Jaynes–Cummings–Hubbard model on the rectangular lattice at filling 2

Each site of the infinite rectangular lattice holds any number of photons a, and one two-level atom with lowering operator σ, so that n = a†a + σ†σ counts excitations. A site has 2 horizontal bonds and 2 vertical bonds.
H = −Σ_horizontal K_ij − ¼ Σ_vertical K_ij + Σ u_i, with K_ij = a_i†a_j + h.c. and u = −60σ†σ − 60(a†σ + σ†a).
Bound e, the lowest energy per site at mean density ⟨n⟩ = 2.

Bounds and percentage ranges are rounded outwards (lower ends down, upper ends up). Gaps and other percentages come from the printed numbers.

Anderson's bound writes H as a sum of overlapping cluster Hamiltonians h, each at least its lowest level. A chemical potential handles the density: replacing u by v = u + 22n shifts e by 44. Each h conserves N = Σ n, so small N can be diagonalized (levels at or near the minimum are rounded down, to certified floors). For the tail of large N, h is bounded by a sum of one-site floors, since ±K_ij ≤ n_i + n_j, and a tangent to the lower polariton, −30 − √(900 + 3600n), gives u ≥ −6615/68 − (240/17)n.
A horizontal bond has h = −K₁₂ + 0.4(v₁ + v₂). For N = 0…7 the lowest levels are 0, −30.313, −60.089, −61.718, −62.465, −62.306, −61.49, −60.157. For whole n the floor is (183/85)n − 1323/34 ≥ 2n − 1323/34 on each end, so h ≥ 2N − 1323/17, which is at least −61.8236 from N = 8 on.
A vertical bond has 1/4 times the h of a horizontal bond.
So e ≥ −44 − 62.465 − 15.6163 ≥ −122.082.

Trial states bound e from above. The best Gutzwiller product of one-site states that was found has probabilities P(0), P(1), … ≈ <0.001, 0.229, 0.564, 0.185, 0.021, 0.001, <0.001, … with |⟨a⟩| = 1.02 and |⟨σ⟩| = 0.34. From its unrounded amplitudes, on-site energy −118.838 and hopping −2.6168 give e ≤ −121.454. Products of clusters of 2 sites, holding 1/2 of the horizontal bonds, give −121.493. Those of 3 sites, holding 2/3 of the horizontal bonds, give −121.509.

In the table, a cluster's bonds first have equal weights within a class, each with its share of its ends. Then each u, n and bond gets its own weight. The chemical potential is optimized for every entry. Sectors up to the listed N are certified one by one, on symmetric states, which hold the lowest level by Perron–Frobenius. A star is all the bonds at one site. An asterisk means that the tail's floor is reached, so a higher N could do better. Gaps from the reweighted bounds to −121.509 are relative to T = 2.62, the size of the hopping energy in the cluster product.
clusters | sites | N ≤ | states in the largest sector | e ≥ (equal) | e ≥ (reweighted) | gap | seconds
bonds | 2, 2 | 18 | 37 | −122.082 | −122.082 | 22% | 0.2
pairs of adjacent bonds of one class | 3, 3 | 19 | 742 | −121.860 | −121.847 | 13% | 3
4-rings | 4 | 16 | 2776 | −121.819 | −121.819 | 12% | 0.6
stars | 5 | 25 | 141882 | −130.528* | −121.763* | 9.7% | 130

For the stars, leaving the weights of n or of u unoptimized gives −122.937 or −122.414. With all weights free, also making equivalent sites agree on every P(n) up to n = 5 gives −121.700. Thus −121.700 ≤ e ≤ −121.509, and the Gutzwiller bound is too high by 2.0% to 9.4% of T.

With the hopping scaled by s, using reweighted 4-rings:
s | e ≥ | Gutzwiller e ≤
1/4 | −120.159 | −119.999
1/2 | −120.583 | −120.276
3/4 | −121.163 | −120.824
5/4 | −122.513 | −122.124
3/2 | −123.228 | −122.816
2 | −124.695 | −124.241
As e is concave in s, the true hopping energy at s = 1 is at least (−124.695 + 121.509)/1 = −3.186 and at most (−121.509 + 120.583)/0.5 = −1.852.